A particle in a wavy disc with the harmonics 3 and 6

A hard wall follows (1.25ρ cos t, ρ sin t), with ρ = 1 + 0.15 cos 3t − 0.05 cos 6t. Bound the lowest eigenvalue λ of the continuum −∇² inside.

Bounds, including those on the sums u and v, are rounded outwards (lower ones down, upper ones up). Percentages come from the printed bounds.

The area is 1.265625π, so Faber–Krahn gives λ ≥ 4.569. In polar coordinates, these two sums solve −∇²ψ = k²ψ exactly, for k = 2.16 and 2.36:

u = J₀(2.16r) − 0.12 J₁(2.16r) cos θ + 0.3 J₂(2.16r) cos 2θ + 0.94 J₃(2.16r) cos 3θ + 0.63 J₄(2.16r) cos 4θ + 0.09 J₅(2.16r) cos 5θ − 20 J₆(2.16r) cos 6θ
v = J₀(2.36r) − 0.16 J₁(2.36r) cos θ + 0.21 J₂(2.36r) cos 2θ + 0.97 J₃(2.36r) cos 3θ + 0.37 J₄(2.36r) cos 4θ + 0.33 J₅(2.36r) cos 5θ − 11 J₆(2.36r) cos 6θ

Along the part of the wall that symmetry doesn't repeat, with each term rounded to three decimals and left out if that gives zero:

t | r, θ | u on the wall | v on the wall
0° | 1.375, 0.0° | −0.250 − 0.042 + 0.146 + 0.286 + 0.081 + 0.004 − 0.216 = 0.009 | −0.332 − 0.039 + 0.101 + 0.340 + 0.062 + 0.020 − 0.190 = −0.038
15° | 1.366, 12.1° | −0.243 − 0.042 + 0.133 + 0.227 + 0.052 + 0.002 − 0.062 = 0.067 | −0.326 − 0.039 + 0.092 + 0.271 + 0.040 + 0.009 − 0.055 = −0.008
30° | 1.252, 24.8° | −0.144 − 0.048 + 0.091 + 0.065 − 0.010 − 0.001 + 0.111 = 0.064 | −0.244 − 0.052 + 0.066 + 0.079 − 0.007 − 0.007 + 0.099 = −0.066
45° | 1.012, 38.7° | 0.118 − 0.052 + 0.026 − 0.066 − 0.027 − 0.001 + 0.025 = 0.023 | 0.009 − 0.065 + 0.020 − 0.083 − 0.021 − 0.005 + 0.022 = −0.123
60° | 0.854, 54.2° | 0.314 − 0.041 − 0.030 − 0.094 − 0.013 − 0.012 = 0.124 | 0.214 − 0.054 − 0.024 − 0.122 − 0.010 − 0.011 = −0.007
75° | 0.911, 71.5° | 0.243 − 0.022 − 0.083 − 0.096 + 0.006 + 0.001 − 0.008 = 0.041 | 0.139 − 0.029 − 0.065 − 0.123 + 0.004 + 0.003 − 0.007 = −0.078
90° | 1.050, 90.0° | 0.073 − 0.122 + 0.033 + 0.049 = 0.033 | −0.037 − 0.093 + 0.027 + 0.044 = −0.059
105° | 1.127, 108.5° | −0.015 + 0.020 − 0.104 + 0.158 + 0.012 − 0.002 − 0.026 = 0.043 | −0.124 + 0.023 − 0.078 + 0.197 + 0.009 − 0.008 − 0.024 = −0.005
120° | 1.175, 125.8° | −0.067 + 0.034 − 0.043 + 0.201 − 0.039 − 0.075 = 0.011 | −0.174 + 0.039 − 0.031 + 0.248 − 0.031 − 0.067 = −0.016
135° | 1.252, 141.3° | −0.144 + 0.041 + 0.031 + 0.105 − 0.054 + 0.002 + 0.080 = 0.061 | −0.244 + 0.044 + 0.022 + 0.128 − 0.042 + 0.013 + 0.071 = −0.008
150° | 1.252, 155.2° | −0.144 + 0.048 + 0.091 − 0.065 − 0.010 + 0.001 + 0.111 = 0.032 | −0.244 + 0.052 + 0.066 − 0.079 − 0.007 + 0.007 + 0.099 = −0.106
165° | 1.104, 167.9° | 0.011 + 0.061 + 0.117 − 0.148 + 0.026 − 0.001 − 0.019 = 0.047 | −0.099 + 0.073 + 0.088 − 0.185 + 0.021 − 0.004 − 0.017 = −0.123
180° | 1.000, 180.0° | 0.133 + 0.067 + 0.116 − 0.146 + 0.028 − 0.001 − 0.037 = 0.160 | 0.023 + 0.085 + 0.089 − 0.185 + 0.022 − 0.005 − 0.034 = −0.005

A fine grid with a bound on the second derivative proves u ≥ 0.0059 and v ≤ −0.0024 on the whole wall. As v(0) = 1, a nodal domain of v lies inside, so λ ≤ 2.36² = 5.5696. If u were negative somewhere inside, that nodal domain would have the level 2.16², and so by Faber–Krahn an area of at least 1.239π. For r ≤ 0.2, |Jₘ(x)| ≤ (x/2)ᵐ/m! gives u ≥ J₀(0.432) − 0.035 > 0. The remaining area 1.225625π is too small. So u is positive, and by Barta λ ≥ 2.16² = 4.6656. Linear programs for the coefficients, which must leave a margin for the gaps in the grid, give:

highest order | lower | upper | gap/upper | time
0 | 3.05 | 8.02 | 62% | 0.2 s
1 | 3.31 | 7.07 | 53% | 0.3 s
2 | 3.86 | 7.02 | 45% | 0.4 s
4 | 4.30 | 5.93 | 27% | 0.6 s
7 | 4.72 | 5.53 | 15% | 0.8 s
11 | 4.86 | 5.39 | 9.8% | 1.1 s
17 | 4.99 | 5.26 | 5.1% | 1.5 s

The best lower bound, 4.99, beats Faber–Krahn by 9.2%.